Deep tunnelling of CD₃ in 2-chlorotoluene

The CD₃ group of 2-chlorotoluene (SMILES Cc1ccccc1Cl) turns about its C–C bond. In cm⁻¹, on 2π-periodic functions,

H = −2.71 d²/dφ² + V, V = 484(1 − cos 3φ)/2 + 5(1 − cos 6φ)/2.

V was fitted to MP2/def2-TZVP energies along a relaxed scan, and F = 2.71 comes from the reduced moment of inertia; the rounded numbers define H.

The ground state, of energy E₀, has period 2π/3. The lowest level whose state gains a phase exp(2πi/3) over that angle lies higher by δ. Bound δ without subtracting two energies. All claims are about this model, not about experiment.

Bounds on E₀, δ and the integrals M and R are rounded outwards (lower ones down, upper ones up), but the tabulated q± and ψ± to the nearest. Ratios, percentages and bounds on δ come from the printed numbers.

Put θ = 3φ, let ψ be the ground state, and write M = ∫ψ² dθ and R = ∫ψ⁻² dθ over one period. Write the other state as fψ, with f(θ + 2π) = exp(2πi/3)f(θ). Then δ = min 24.39∫ψ²|f′|²/∫ψ²|f|². Over any period f changes by √3|f|, so by Cauchy–Schwarz 3|f|² ≤ R∫ψ²|f′|², and δ ≥ 73.17/(MR). Since 4·5 < 484, V rises all the way from θ = 0 to π, and ψ falls. Now try f = 1 + (exp(2πi/3) − 1)t, with t(θ) = R⁻¹∫₀^θ ψ⁻². It has |f|² = 1 − 3t(1 − t), and ψ²t ≤ θ/R up to π, so ∫ψ²|f|² ≥ M − 3π²/R and δ ≤ 73.17/(MR − 3π²).

A rough E₀ is enough. With c = cos θ, exp(2.14c) has local energy 135.3036 − 189.8054c + 106.6964c² ≥ 50.8, which is Barta's lower bound. The state cos^8(θ/2) has ⟨c⟩ = 8/9 and energy 24.39·8²/60 + 484/18 + 5·17/(9·10) ≈ 26.02 + 26.89 + 0.94. So 50.8 ≤ E₀ ≤ 53.9.

Start at the barrier top with ψ = 1, ψ′ = 0, and follow ψ″ = qψ, q = (V − E₀)/24.39, into the well. By Sturm's comparison a larger q makes ψ larger. On 4 steps of 45°, use q₊ = (max V − 50.8)/24.39 or q₋ = (min V − 53.9)/24.39, with values of ψ± at each step's end:

θ | V | q₋ | q₊ | ψ₋ | ψ₊
180° to 135° | 484.0 to 415.6 | 14.83 | 17.76 | 10.3 | 13.7
135° to 90° | 415.6 to 247.0 | 7.917 | 14.96 | 111 | 298
90° to 45° | 247.0 to 73.4 | 0.7987 | 8.044 | 406 | 3270
45° to 0° | 73.4 to 0.0 | −2.210 | 0.9258 | held | 12300

The first entries are cosh(3.851π/4) and cosh(4.214π/4). ψ₋ is held constant from the step on which it would turn down, since the true ψ keeps rising. Integrating exactly, M ≤ 2∫ψ₊² ≤ 1.01×10⁸ and R ≤ 2∫ψ₋⁻² ≤ 0.520, which already proves δ ≥ 1.39×10⁻⁶ cm⁻¹. The table refines the steps, and its starred rows use 53.692 ≤ E₀ ≤ 53.694, from 11 plane waves and a Schur complement.

steps | M | R | δ | upper/lower | time
4 | [371000, 1.01×10⁸] | [0.474, 0.520] | [1.39×10⁻⁶, 0.000417] | 300 | 2 ms
20 | [5000000, 1.64×10⁷] | [0.4755, 0.4802] | [9.29×10⁻⁶, 3.08×10⁻⁵] | 3.3 | 2 ms
100 | [7750000, 1.09×10⁷] | [0.4761, 0.4785] | [1.40×10⁻⁵, 1.99×10⁻⁵] | 1.42 | 9 ms
500 | [8440000, 9960000] | [0.4763, 0.4782] | [1.53×10⁻⁵, 1.83×10⁻⁵] | 1.20 | 40 ms
2500 | [8590000, 9800000] | [0.4763, 0.4782] | [1.56×10⁻⁵, 1.79×10⁻⁵] | 1.15 | 200 ms
2500* | [8661000, 8737000] | [0.478017, 0.478039] | [1.751×10⁻⁵, 1.768×10⁻⁵] | 1.0097 | 200 ms
20000* | [8693600, 8703600] | [0.4780260, 0.4780297] | [1.7586×10⁻⁵, 1.7607×10⁻⁵] | 1.0012 | 1.5 s

At 2500 steps the rough E₀ accounts for 93% of ln(upper/lower). In the end E₀ is known to 0.002 cm⁻¹ and δ to 2.1×10⁻⁸, or 0.12% of itself; subtraction would need both levels to 10 digits (uncertified, it gives 1.7597×10⁻⁵). Half a tunnelling period of the CD₃ group in 2-chlorotoluene is about 9.5×10⁻⁷ s. Mathieu's deep-well formula 146.34·√(2/π)·s^(3/4)·exp(−4√s), with s = 484/24.39 ≈ 19.8442 and the term 5(1 − cos 6φ)/2 ignored, gives 2.00×10⁻⁵, or 1.14 times the lower bound.

Gaps and ratios use the printed bounds unless stated. Intermediate decimals and uncertified values are each rounded from full precision. The final bounds are the row with 20000 steps, and the worked staircase is the first row.